# Superexchange as a rigorous lower bound: 8 electrons in 6 orbitals of the molecule O=C=C=S with its C2–C3–S angle at 125°

The molecule C₂OS (SMILES O=C=C=S, with its heavy atoms numbered from the left), with its C2–C3–S angle set to 125°. It lies in the xy plane. Bond lengths in Å: O–C2 1.17; C3–S 1.59. We keep 8 electrons in 6 atom-centred combinations of RHF/6-31G* orbitals, and freeze the other 28. They are 1 = sp(O), 2 = pz(O), 3 = pz(C2), 4 = pz(C3), 5 = pz(S), 6 = p(S). Only the Coulomb integrals (pp|qq) and the larger exchange integrals (pq|pq) are kept, and the mean field of the others is included in h.

H = Σ h_pq E_pq + ½ Σ (pq|rs) (E_pq E_rs − δ_qr E_ps), where E_pq = a†_p↑ a_q↑ + a†_p↓ a_q↓. It is defined by these rounded integrals, in units of 5 millihartree, with h_pq = h_qp and (pq|rs) = (qp|rs) = (rs|pq). Any others are zero.
h11 = −724, h22 = −658, h33 = −489, h44 = −427, h55 = −430, h66 = −431, h16 = −1, h23 = −38, h24 = 9, h25 = −1, h34 = −35, h35 = 2, h45 = −24
(11|11) = 178, (11|22) = 151, (11|33) = 67, (11|44) = 38, (11|55) = 27, (11|66) = 27, (22|22) = 166, (22|33) = 79, (22|44) = 42, (22|55) = 29, (22|66) = 29, (33|33) = 133, (33|44) = 69, (33|55) = 39, (33|66) = 40, (44|44) = 127, (44|55) = 59, (44|66) = 56, (55|55) = 97, (55|66) = 85, (66|66) = 95
(12|12) = 22, (56|56) = 5

Proved bounds are rounded outwards, and the gaps between them come from the printed numbers. Means, estimates and other approximate numbers below are rounded one at a time, so a list of them can miss its exact total in the last digit, and one that shows as zero may just be small. The bounds and gains that are used to compare choices come from unrounded coefficients, so a proof with rounded ones can differ from them. Choices that are combined are tuned again together, so their gains do not simply add.

The aim is to bound the lowest energy E of 8 electrons from below, starting from the limit of weak hopping. Write n_p = E_pp, T_pq = E_pq + E_qp and S_p for the spin in orbital p, with numbers in place of subscripts, as in T12.

## Charges, spins and hops

An exchange integral K = (pq|pq) contributes −2K S_p·S_q − ½ K n_p n_q, and also moves a pair between the occupations (n_p, n_q) = (2, 0) and (0, 2) with the amplitude K. Adding K to the energy of each of those two makes that pair hopping a square. Dropping these squares leaves
H ≥ D − T16 − 38 T23 + 9 T24 − T25 − 35 T34 + 2 T35 − 24 T45 − 44 S1·S2 − 10 S5·S6,
where D depends only on the occupations. It is Σ h_pp n_p, plus (pp|pp) for each doubly occupied orbital, plus ((pp|qq) − ½ K) n_p n_q for each p < q, less K where they hold (2, 0) or (0, 2).

Writing the occupations of orbitals 1 to 6 in a row, D is lowest for 211112, where it is −2657. If the hops t T_pq between two singly occupied orbitals lead to occupations that are higher by Δ and Δ′, second-order perturbation theory lowers their singlet by J ≈ 2t²/Δ + 2t²/Δ′. That is Anderson's superexchange, which is an estimate and not a bound.

| hop | t | rise in D | estimated J |
| --- | --- | --- | --- |
| T16 | −1 | blocked | none |
| T23 | −38 | 5 (to 220112), 114 (to 202112) | 602.93 |
| T24 | 9 | 23 (to 221012), 164 (to 201212) | 8.03 |
| T25 | −1 | 46 (to 221102), 132 (to 201122) | 0.06 |
| T34 | −35 | 45 (to 212012), 77 (to 210212) | 86.26 |
| T35 | 2 | 85 (to 212102), 62 (to 210122) | 0.22 |
| T45 | −24 | 78 (to 211202), 23 (to 211022) | 64.86 |

## A trial state

H is small enough to diagonalize numerically, so we use the ground state to choose the total spin and up to six ways to pair the spins. Start from a spin state Φ with the occupations 211112, creating the electrons in the order of their orbitals. A bracket [pq] means that the spins of p and q are ↑↓ − ↓↑. Then mix in the hops, with amplitudes that are tuned between 0 and twice the estimate −t/Δ, and rounded:
Φ = 5[23][45] − [24][35]
X = 0.81 E23 + 0.21 E32 − 0.78 E24 + 0.01 E52 + 0.32 E34 + 0.16 E43 − 0.06 E53 + 0.29 E45 + 0.36 E54
ψ = (1 + X + X²/2) Φ
Summing exactly over its determinants gives, for the main couplings and hops,
⟨S2·S3⟩ ≈ −0.39, ⟨S3·S4⟩ ≈ −0.07, ⟨S4·S5⟩ ≈ −0.51
⟨T23⟩ ≈ 1.54, ⟨T34⟩ ≈ 0.67, ⟨T45⟩ ≈ 1.41
The hops contribute −116.30 to its energy and the rest of H −2639.27, both rounded up, so E ≤ −2755.57.

## Completing the square on each hop

When orbitals p and q hold two electrons, T_pq connects only their singlet |s⟩ to |20⟩ and |02⟩, each with the amplitude √2. For any α, α′ > 0 take the vectors x = α|20⟩ + √2 t|s⟩ and y = α′|02⟩ + √2 t|s⟩. The nonnegative operator xx†/α + yy†/α′ is then that part of t T_pq, plus α|20⟩⟨20| + α′|02⟩⟨02| + J|s⟩⟨s|. When they hold one or three electrons, T_pq has the eigenvalues ±1, so t T_pq + |t| ≥ 0. Altogether,
t T_pq ≥ −F(n_p, n_q) − J |s⟩⟨s|, with J = 2t²/α + 2t²/α′,
where F(2, 0) = α, F(0, 2) = α′, F = |t| when n_p + n_q is odd, and F = 0 otherwise. On singly occupied orbitals |s⟩⟨s| = ¼ − S_p·S_q.

A larger α gives a smaller J, but it is taken from the energy of the ionic occupations, which mustn't sink below the rest. So α can be about Δ, less |t| for each other hop that the transfer leaves with an odd number of electrons, plus the spin energy that the transfer destroys. Occupations with two transfers limit the sum of two α, and at a fixed sum, Σ t²/α is least with each α in proportion to |t|. These values were tuned numerically, and each J is rounded up. To allow for rounding, the tuning for a proof keeps 1.5 millihartree to spare on all the occupations but those of Φ.

| hop | Σ of the sizes of the other hops at its ends | α | α′ | J |
| --- | --- | --- | --- | --- |
| T16 | 0 | 1.4 | 1.4 | 2.86 |
| T23 | 47 | 58 | 138 | 70.73 |
| T24 | 98 | 43 | 105 | 5.32 |
| T25 | 73 | 1.8 | 2.1 | 2.07 |
| T34 | 73 | 73 | 64 | 71.85 |
| T35 | 98 | 23 | 23 | 0.7 |
| T45 | 47 | 81 | 45 | 39.83 |

Now H is at least D − Σ F plus spin terms. These are −J/4 for each hop whose orbitals are both singly occupied, and the Heisenberg model
−44 S1·S2 + 2.86 S1·S6 + 70.73 S2·S3 + 5.32 S2·S4 + 2.07 S2·S5 + 71.85 S3·S4 + 0.7 S3·S5 + 39.83 S4·S5 − 10 S5·S6

## Bounding the spins

In 211112 only orbitals 2, 3, 4 and 5 have spins, so concentrate on the couplings among those, and bound each of the others by itself. Each S_p·S_q lies between −¾ and ¼, which gives about −142.88. But a spin can't satisfy all its couplings at once, so split the model into clusters and bound each whole. Three spins with the couplings a, b and c have their lowest doublet at −(a + b + c)/4 − ½ √(a² + b² + c² − ab − bc − ca), because adding (a + b + c)/4 leaves an operator whose square is constant on doublets. The formula for three spins also gives the lowest singlet of four spins, with a, b, c = J12 + J34, J13 + J24, J14 + J23 in terms of their couplings. Every level of four spins that isn't a singlet appears among the four states with one spin down.

- 70.73 S2·S3 + 5.32 S2·S4 + 2.07 S2·S5 + 71.85 S3·S4 + 0.7 S3·S5 + 39.83 S4·S5 has a, b, c = 110.56, 6.02, 73.92, so the lowest singlet is near −93.56, the lowest state with one spin down near −65.12 and the state with all spins up near 47.63. It is at least −93.57.

With −J/4 for each hop between lone spins, summed and rounded down, the spin terms in 211112 are at least −93.57 − 47.63 = −141.2.

## Checking the occupations

An empty or doubly occupied orbital has no spin, so it drops out of its clusters, and what is left of each is bounded in the same way, rounding down. What remains is a classical problem: to find the lowest total among the 90 ways to occupy the orbitals. The closest contenders are these.

| occupations | D − D(211112) | Σ F | spin terms, at least | total |
| --- | --- | --- | --- | --- |
| 211112 | 0 | 0 | −141.2 | −141.2 |
| 220112 | 5 | 105 | −39.84 | −139.84 |
| 220121 | 11 | 150 | 0 | −139 |
| 211022 | 23 | 92 | −70.74 | −139.74 |
| 221021 | 25 | 164 | 0 | −139 |
| 220202 | 66 | 204.8 | 0 | −138.8 |
| 202022 | 120 | 258.1 | 0 | −138.1 |
| 202202 | 209 | 347 | 0 | −138 |

The other 82 have totals of at least −129.95. Hence E ≥ −2657 − 141.2 = −2798.2.

The lower bound is at most 42.63 below the upper bound. Evaluating each nonnegative part in ψ shows where that slack lies.

| part | slack |
| --- | --- |
| the squares for T23 | 4.57 |
| the squares for T34 | 9.83 |
| the squares for T45 | 6.85 |
| the squares for the weaker hops | 12.22 |
| the squares for pair hopping | 0.90 |
| the bounds on the spin terms | 1.50 |
| occupations whose total isn't the lowest | 6.76 |

## Letting α depend on the other orbitals

A transfer can cost much less once other electrons have moved, and a single α has to respect the cheapest case. The least rise in D for each of the main hops between lone spins, first from 211112 and then from any occupations with one electron at each of its ends, is: T23, 5 and −200; T24, 23 and −223; T25, 46 and −179; T34, 45 and −12; T35, 62 and −88; T45, 23 and −78.

The other orbitals' occupations commute with T_pq, so its squares may depend on them. When they differ from those in 211112, use other values β and β′ in place of α and α′. The singlet then costs 2t²/β + 2t²/β′, and any excess over J, rounded up, becomes F(1, 1).

With everything optimized again and nothing rounded, the bound would be about −2796.94 without any β. From there, using β for one hop would gain (computed, not proved): T23, 1.85; T24, 0.02; T25, 0.62; T34, 2.03; T35, 0.01; T45, 1.60. Doing it for all of these would gain 3.84. That is too little of the gap of 42.63 to be worth a second proof.

## Result

So −2798.20 ≤ E ≤ −2755.57 is proved for this Hamiltonian. The window is 42.63 wide (about 213 millihartree). Diagonalizing in floating point gives E ≈ −2760.06, which isn't part of the proof.

# The same method for two Si–H σ bonds of trisilane with its Si2–H7 and Si2–H8 bonds stretched to 2.10 Å

Trisilane (H₈Si₃, SMILES [SiH3][SiH2][SiH3], with its heavy atoms numbered from the left), with its Si2–H7 and Si2–H8 bonds stretched from 1.47 to 2.10 Å. We keep 4 electrons in 4 atom-centred combinations of RHF/6-31G orbitals, and freeze the other 46. They are 1 = sp(Si2→H7), 2 = s(H7), 3 = sp(Si2→H8), 4 = s(H8). Only the Coulomb integrals (pp|qq) and the larger exchange integrals (pq|pq) are kept, and the mean field of the others is included in h.

H = Σ h_pq E_pq + ½ Σ (pq|rs) (E_pq E_rs − δ_qr E_ps), where E_pq = a†_p↑ a_q↑ + a†_p↓ a_q↓. It is defined by these rounded integrals, in millihartree, with h_pq = h_qp and (pq|rs) = (qp|rs) = (rs|pq). Any others are zero.
h11 = −1178, h22 = −1168, h33 = −1178, h44 = −1168, h12 = −144, h13 = −33, h14 = −13, h23 = −13, h24 = −5, h34 = −144
(11|11) = 432, (11|22) = 299, (11|33) = 362, (11|44) = 222, (22|22) = 678, (22|33) = 222, (22|44) = 158, (33|33) = 432, (33|44) = 299, (44|44) = 678
(13|13) = 37

The aim is to bound the lowest energy E of 4 electrons from below, starting from the limit of weak hopping.

## Charges, spins and hops

An exchange integral K = (pq|pq) contributes −2K S_p·S_q − ½ K n_p n_q, and also moves a pair between the occupations (n_p, n_q) = (2, 0) and (0, 2) with the amplitude K. Adding K to the energy of each of those two makes that pair hopping a square. Dropping these squares leaves
H ≥ D − 144 T12 − 33 T13 − 13 T14 − 13 T23 − 5 T24 − 144 T34 − 74 S1·S3,
where D depends only on the occupations. It is Σ h_pp n_p, plus (pp|pp) for each doubly occupied orbital, plus ((pp|qq) − ½ K) n_p n_q for each p < q, less K where they hold (2, 0) or (0, 2).

Writing the occupations of orbitals 1 to 4 in a row, D is lowest for 1111, where it is −3148.5.

| hop | t | rise in D | estimated J |
| --- | --- | --- | --- |
| T12 | −144 | 308.5 (to 2011), 203.5 (to 0211) | 338.2 |
| T13 | −33 | 51.5 (to 2101), 51.5 (to 0121) | 84.6 |
| T14 | −13 | 385.5 (to 2110), 280.5 (to 0112) | 2.1 |
| T23 | −13 | 280.5 (to 1201), 385.5 (to 1021) | 2.1 |
| T24 | −5 | 520 (to 1210), 520 (to 1012) | 0.2 |
| T34 | −144 | 308.5 (to 1120), 203.5 (to 1102) | 338.2 |

## A trial state

H is small enough to diagonalize numerically, so we use the ground state to choose the total spin and up to six ways to pair the spins. Start from a spin state Φ with the occupations 1111, creating the electrons in the order of their orbitals. A bracket [pq] means that the spins of p and q are ↑↓ − ↓↑. Then mix in the hops, with amplitudes that are tuned between 0 and twice the estimate −t/Δ, and rounded:
Φ = 10[12][34] − [13][24]
X = 0.34 E12 + 0.45 E21 + 0.08 E13 + 0.08 E31 + 0.06 E14 + 0.06 E32 + 0.02 E24 + 0.02 E42 + 0.34 E34 + 0.45 E43
ψ = (1 + X + X²/2) Φ
Summing exactly over its determinants gives, for the main couplings and hops,
⟨S1·S2⟩ ≈ −0.56, ⟨S3·S4⟩ ≈ −0.56
⟨T12⟩ ≈ 1.65, ⟨T34⟩ ≈ 1.65
The hops contribute −480.19 to its energy and the rest of H −3032.49, both rounded up, so E ≤ −3512.6.

## Completing the square on each hop

These values were tuned numerically, and each J is rounded up.

| hop | Σ of the sizes of the other hops at its ends | α | α′ | J |
| --- | --- | --- | --- | --- |
| T12 | 64 | 428 | 374 | 207.8 |
| T13 | 314 | 49 | 49 | 88.9 |
| T14 | 326 | 129 | 79 | 6.9 |
| T23 | 326 | 79 | 129 | 6.9 |
| T24 | 314 | 7.4 | 7.4 | 13.6 |
| T34 | 64 | 428 | 374 | 207.8 |

Now H is at least D − Σ F plus spin terms. These are −J/4 for each hop whose orbitals are both singly occupied, and the Heisenberg model
207.8 S1·S2 + 14.9 S1·S3 + 6.9 S1·S4 + 6.9 S2·S3 + 13.6 S2·S4 + 207.8 S3·S4

## Bounding the spins

Each S_p·S_q lies between −¾ and ¼, which gives about −343.4. But a spin can't satisfy all its couplings at once, so split the model into clusters and bound each whole.

- 207.8 S1·S2 + 14.9 S1·S3 + 6.9 S1·S4 + 6.9 S2·S3 + 13.6 S2·S4 + 207.8 S3·S4 has a, b, c = 415.6, 28.5, 13.8, so the lowest singlet is near −311.8, the lowest state with one spin down near −107.6 and the state with all spins up near 114.5. It is at least −311.9.

With −J/4 for each hop between lone spins, summed and rounded down, the spin terms in 1111 are at least −311.9 − 133 = −444.9.

## Checking the occupations

What remains is a classical problem: to find the lowest total among the 19 ways to occupy the orbitals. The closest contenders are these.

| occupations | D − D(1111) | Σ F | spin terms, at least | total |
| --- | --- | --- | --- | --- |
| 1111 | 0 | 0 | −444.9 | −444.9 |
| 1102 and one more with the same numbers | 203.5 | 438 | −207.9 | −442.4 |
| 2002 and one more with the same numbers | 417.5 | 858.4 | 0 | −440.9 |
| 0202 | 464.5 | 906 | 0 | −441.5 |
| 2020 | 674.5 | 1114 | 0 | −439.5 |

The other 12 have totals of at least −391.4. Hence E ≥ −3148.5 − 444.9 = −3593.4.

The lower bound is at most 80.8 below the upper bound.

| part | slack |
| --- | --- |
| the squares for T12 | 13.9 |
| the squares for T34 | 13.9 |
| the squares for the weaker hops | 41.8 |
| the squares for pair hopping | 1.8 |
| the bounds on the spin terms | 1.3 |
| occupations whose total isn't the lowest | 7.9 |
| rounding of the total and of the rows above | 0.2 |

## Letting α depend on the other orbitals

The least rise in D for each of the main hops between lone spins, first from 1111 and then from any occupations with one electron at each of its ends, is: T12, 203.5 and 109; T13, 51.5 and −102.5; T14, 280.5 and 184; T23, 280.5 and 184; T24, 520 and 366; T34, 203.5 and 109.

The other orbitals' occupations commute with T_pq, so its squares may depend on them. When they differ from those in 1111, use other values β and β′ in place of α and α′.

With everything optimized again and nothing rounded, the bound would be about −3591.9 without any β. From there, using β for one hop would gain (computed, not proved): T12, 8.8; T13, 19.1; T14, 1.3; T23, 1.3; T24, 4.0; T34, 8.8. Doing it for all of these would gain 20.8. A hop can help with others though not alone, so start from all of them, and leave out each in turn, smallest gain first, if nine tenths of that total remains. Do it for T13.

| hop | α | α′ | J | β, β′ and F(1, 1) |
| --- | --- | --- | --- | --- |
| T12 | 462 | 357 | 206 | none |
| T13 | 154 | 154 | 28.3 | 6.9, 6.9, 603.1 |
| T14 | 86 | 86 | 7.9 | none |
| T23 | 86 | 86 | 7.9 | none |
| T24 | 13 | 13 | 7.7 | none |
| T34 | 462 | 357 | 206 | none |

The clusters become
- 206 S1·S2 − 45.7 S1·S3 + 7.9 S1·S4 + 7.9 S2·S3 + 7.7 S2·S4 + 206 S3·S4 has a, b, c = 412, −38, 15.8, so the lowest singlet is near −310.3, the lowest state with one spin down near −116.5 and the state with all spins up near 97.5. It is at least −310.3.

With −J/4 for each hop between lone spins, summed and rounded down, the spin terms in 1111 are at least −310.3 − 116 = −426.3.

| occupations | D − D(1111) | Σ F | spin terms, at least | total |
| --- | --- | --- | --- | --- |
| 1111 | 0 | 0 | −426.3 | −426.3 |
| 2101 and one more with the same numbers | 51.5 | 468 | −7.8 | −424.3 |
| 1102 and one more with the same numbers | 203.5 | 421 | −206 | −423.5 |
| 2011 and one more with the same numbers | 308.5 | 526 | −206 | −423.5 |
| 2002 and one more with the same numbers | 417.5 | 838.9 | 0 | −421.4 |
| 0202 | 464.5 | 886 | 0 | −421.5 |
| 1210 and one more with the same numbers | 520 | 930.1 | −18.6 | −428.7 |
| 2020 | 674.5 | 1096 | 0 | −421.5 |

The other 6 have totals of at least −139.5. Hence E ≥ −3148.5 − 428.7 = −3577.2.

The lower bound is at most 64.6 below the upper bound.

| part | slack |
| --- | --- |
| the squares for T12 | 12.9 |
| the squares for T34 | 12.9 |
| the squares for the weaker hops | 32.1 |
| the squares for pair hopping | 1.8 |
| the bounds on the spin terms | 0.1 |
| occupations whose total isn't the lowest | 4.7 |
| rounding of the total and of the rows above | 0.1 |

## Result

So −3577.2 ≤ E ≤ −3512.6 is proved for this Hamiltonian. The window is 64.6 millihartree wide. Diagonalizing in floating point gives E ≈ −3530.2, which isn't part of the proof.

# The same method for two Si–H σ bonds of trisilane with its Si2–H7 and Si2–H8 bonds stretched to 3.10 Å

Trisilane (H₈Si₃, SMILES [SiH3][SiH2][SiH3], with its heavy atoms numbered from the left), with its Si2–H7 and Si2–H8 bonds stretched from 1.47 to 3.10 Å. We keep 4 electrons in 4 atom-centred combinations of RHF/6-31G orbitals, and freeze the other 46. They are 1 = p(Si2→H7), 2 = s(H7), 3 = p(Si2→H8), 4 = s(H8). Only the Coulomb integrals (pp|qq) and the larger exchange integrals (pq|pq) are kept, and the mean field of the others is included in h.

H = Σ h_pq E_pq + ½ Σ (pq|rs) (E_pq E_rs − δ_qr E_ps), where E_pq = a†_p↑ a_q↑ + a†_p↓ a_q↓. It is defined by these rounded integrals, in millihartree, with h_pq = h_qp and (pq|rs) = (qp|rs) = (rs|pq). Any others are zero.
h11 = −989, h22 = −960, h33 = −989, h44 = −960, h12 = −60, h13 = −23, h14 = −7, h23 = −7, h24 = 5, h34 = −60
(11|11) = 388, (11|22) = 212, (11|33) = 329, (11|44) = 165, (22|22) = 588, (22|33) = 165, (22|44) = 112, (33|33) = 388, (33|44) = 212, (44|44) = 588
(13|13) = 26

The aim is to bound the lowest energy E of 4 electrons from below, starting from the limit of weak hopping.

## Charges, spins and hops

An exchange integral K = (pq|pq) contributes −2K S_p·S_q − ½ K n_p n_q, and also moves a pair between the occupations (n_p, n_q) = (2, 0) and (0, 2) with the amplitude K. Adding K to the energy of each of those two makes that pair hopping a square. Dropping these squares leaves
H ≥ D − 60 T12 − 23 T13 − 7 T14 − 7 T23 + 5 T24 − 60 T34 − 52 S1·S3,
where D depends only on the occupations. It is Σ h_pp n_p, plus (pp|pp) for each doubly occupied orbital, plus ((pp|qq) − ½ K) n_p n_q for each p < q, less K where they hold (2, 0) or (0, 2).

Writing the occupations of orbitals 1 to 4 in a row, D is lowest for 1111, where it is −2716.

| hop | t | rise in D | estimated J |
| --- | --- | --- | --- |
| T12 | −60 | 351 (to 2011), 201 (to 0211) | 56.3 |
| T13 | −23 | 46 (to 2101), 46 (to 0121) | 46.0 |
| T14 | −7 | 398 (to 2110), 248 (to 0112) | 0.6 |
| T23 | −7 | 248 (to 1201), 398 (to 1021) | 0.6 |
| T24 | 5 | 476 (to 1210), 476 (to 1012) | 0.2 |
| T34 | −60 | 351 (to 1120), 201 (to 1102) | 56.3 |

## A trial state

H is small enough to diagonalize numerically, so we use the ground state to choose the total spin and up to six ways to pair the spins. Start from a spin state Φ with the occupations 1111, creating the electrons in the order of their orbitals. A bracket [pq] means that the spins of p and q are ↑↓ − ↓↑. Then mix in the hops, with amplitudes that are tuned between 0 and twice the estimate −t/Δ, and rounded:
Φ = 5[12][34] − [13][24]
X = 0.17 E12 + 0.27 E21 + 0.19 E13 + 0.19 E31 + 0.01 E14 + 0.02 E41 + 0.02 E23 + 0.01 E32 − 0.02 E24 − 0.02 E42 + 0.17 E34 + 0.27 E43
ψ = (1 + X + X²/2) Φ
Summing exactly over its determinants gives, for the main couplings and hops,
⟨S1·S2⟩ ≈ −0.63, ⟨S1·S3⟩ ≈ 0.08, ⟨S3·S4⟩ ≈ −0.63
⟨T12⟩ ≈ 1.28, ⟨T13⟩ ≈ 0.17, ⟨T34⟩ ≈ 1.28
The hops contribute −158.8 to its energy and the rest of H −2656.1, both rounded up, so E ≤ −2814.9.

## Completing the square on each hop

These values were tuned numerically, and each J is rounded up.

| hop | Σ of the sizes of the other hops at its ends | α | α′ | J |
| --- | --- | --- | --- | --- |
| T12 | 42 | 273 | 231 | 57.6 |
| T13 | 134 | 36 | 36 | 58.8 |
| T14 | 148 | 191 | 83 | 1.7 |
| T23 | 148 | 83 | 191 | 1.7 |
| T24 | 134 | 16 | 16 | 6.3 |
| T34 | 42 | 273 | 231 | 57.6 |

Now H is at least D − Σ F plus spin terms. These are −J/4 for each hop whose orbitals are both singly occupied, and the Heisenberg model
57.6 S1·S2 + 6.8 S1·S3 + 1.7 S1·S4 + 1.7 S2·S3 + 6.3 S2·S4 + 57.6 S3·S4

## Bounding the spins

Each S_p·S_q lies between −¾ and ¼, which gives about −98.8. But a spin can't satisfy all its couplings at once, so split the model into clusters and bound each whole.

- 57.6 S1·S2 + 6.8 S1·S3 + 1.7 S1·S4 + 1.7 S2·S3 + 6.3 S2·S4 + 57.6 S3·S4 has a, b, c = 115.2, 13.1, 3.4, so the lowest singlet is near −86.6, the lowest state with one spin down near −31.2 and the state with all spins up near 32.9. It is at least −86.6.

With −J/4 for each hop between lone spins, summed and rounded down, the spin terms in 1111 are at least −86.6 − 46 = −132.6.

## Checking the occupations

What remains is a classical problem: to find the lowest total among the 19 ways to occupy the orbitals. The closest contenders are these.

| occupations | D − D(1111) | Σ F | spin terms, at least | total |
| --- | --- | --- | --- | --- |
| 1111 | 0 | 0 | −132.6 | −132.6 |
| 2101 and one more with the same numbers | 46 | 170 | −6.4 | −130.4 |
| 1102 and one more with the same numbers | 201 | 273 | −57.6 | −129.6 |
| 2002 and one more with the same numbers | 428 | 556 | 0 | −128 |
| 0202 | 500 | 628 | 0 | −128 |
| 2020 | 800 | 928 | 0 | −128 |

The other 10 have totals of at least −21.6. Hence E ≥ −2716 − 132.6 = −2848.6.

The lower bound is at most 33.7 below the upper bound.

| part | slack |
| --- | --- |
| the squares for T12 | 3.2 |
| the squares for T13 | 7.8 |
| the squares for T34 | 3.2 |
| the squares for the weaker hops | 8.1 |
| the squares for pair hopping | 0.7 |
| the bounds on the spin terms | 2.7 |
| occupations whose total isn't the lowest | 7.8 |
| rounding of the total and of the rows above | 0.2 |

## Letting α depend on the other orbitals

The least rise in D for each of the main hops between lone spins, first from 1111 and then from any occupations with one electron at each of its ends, is: T12, 201 and 77; T13, 46 and −48; T14, 248 and 218; T23, 248 and 218; T24, 476 and 382; T34, 201 and 77.

The other orbitals' occupations commute with T_pq, so its squares may depend on them. When they differ from those in 1111, use other values β and β′ in place of α and α′.

With everything optimized again and nothing rounded, the bound would be about −2847.3 without any β. From there, using β for one hop would gain (computed, not proved): T12, 7.3; T13, 3.6; T14, 0.3; T23, 0.3; T24, 1.2; T34, 7.3. Doing it for all of these would gain 10.0. A hop can help with others though not alone, so start from all of them, and leave out each in turn, smallest gain first, if nine tenths of that total remains. Do it for T12, T13 and T34.

| hop | α | α′ | J | β, β′ and F(1, 1) |
| --- | --- | --- | --- | --- |
| T12 | 371 | 221 | 52 | 256, 239, 6.3 |
| T13 | 30 | 30 | 70.6 | 4.6, 4.6, 389.4 |
| T14 | 203 | 71 | 1.9 | none |
| T23 | 71 | 203 | 1.9 | none |
| T24 | 48 | 48 | 2.1 | none |
| T34 | 371 | 221 | 52 | 256, 239, 6.3 |

The clusters become
- 52 S1·S2 + 18.6 S1·S3 + 1.9 S1·S4 + 1.9 S2·S3 + 2.1 S2·S4 + 52 S3·S4 has a, b, c = 104, 20.7, 3.8, so the lowest singlet is near −78.6, the lowest state with one spin down near −31.5 and the state with all spins up near 32.1. It is at least −78.6.

With −J/4 for each hop between lone spins, summed and rounded down, the spin terms in 1111 are at least −78.6 − 45.2 = −123.8.

| occupations | D − D(1111) | Σ F | spin terms, at least | total |
| --- | --- | --- | --- | --- |
| 1111 | 0 | 0 | −123.8 | −123.8 |
| 2101 and one more with the same numbers | 46 | 164 | −2.2 | −120.2 |
| 1102 and one more with the same numbers | 201 | 269.3 | −52 | −120.3 |
| 2011 and one more with the same numbers | 351 | 419.3 | −52 | −120.3 |
| 2002 and one more with the same numbers | 428 | 547.6 | 0 | −119.6 |
| 1210 and one more with the same numbers | 476 | 571.4 | −31.7 | −127.1 |
| 0202 | 500 | 620 | 0 | −120 |
| 2020 | 800 | 918 | 0 | −118 |

The other 6 have totals of at least 27. Hence E ≥ −2716 − 127.1 = −2843.1.

The lower bound is at most 28.2 below the upper bound.

| part | slack |
| --- | --- |
| the squares for T12 | 1.4 |
| the squares for T13 | 8.7 |
| the squares for T34 | 1.4 |
| the squares for the weaker hops | 7.8 |
| the squares for pair hopping | 0.7 |
| the bounds on the spin terms | 3.5 |
| occupations whose total isn't the lowest | 4.7 |

## Result

So −2843.1 ≤ E ≤ −2814.9 is proved for this Hamiltonian. The window is 28.2 millihartree wide. Diagonalizing in floating point gives E ≈ −2815.9, which isn't part of the proof.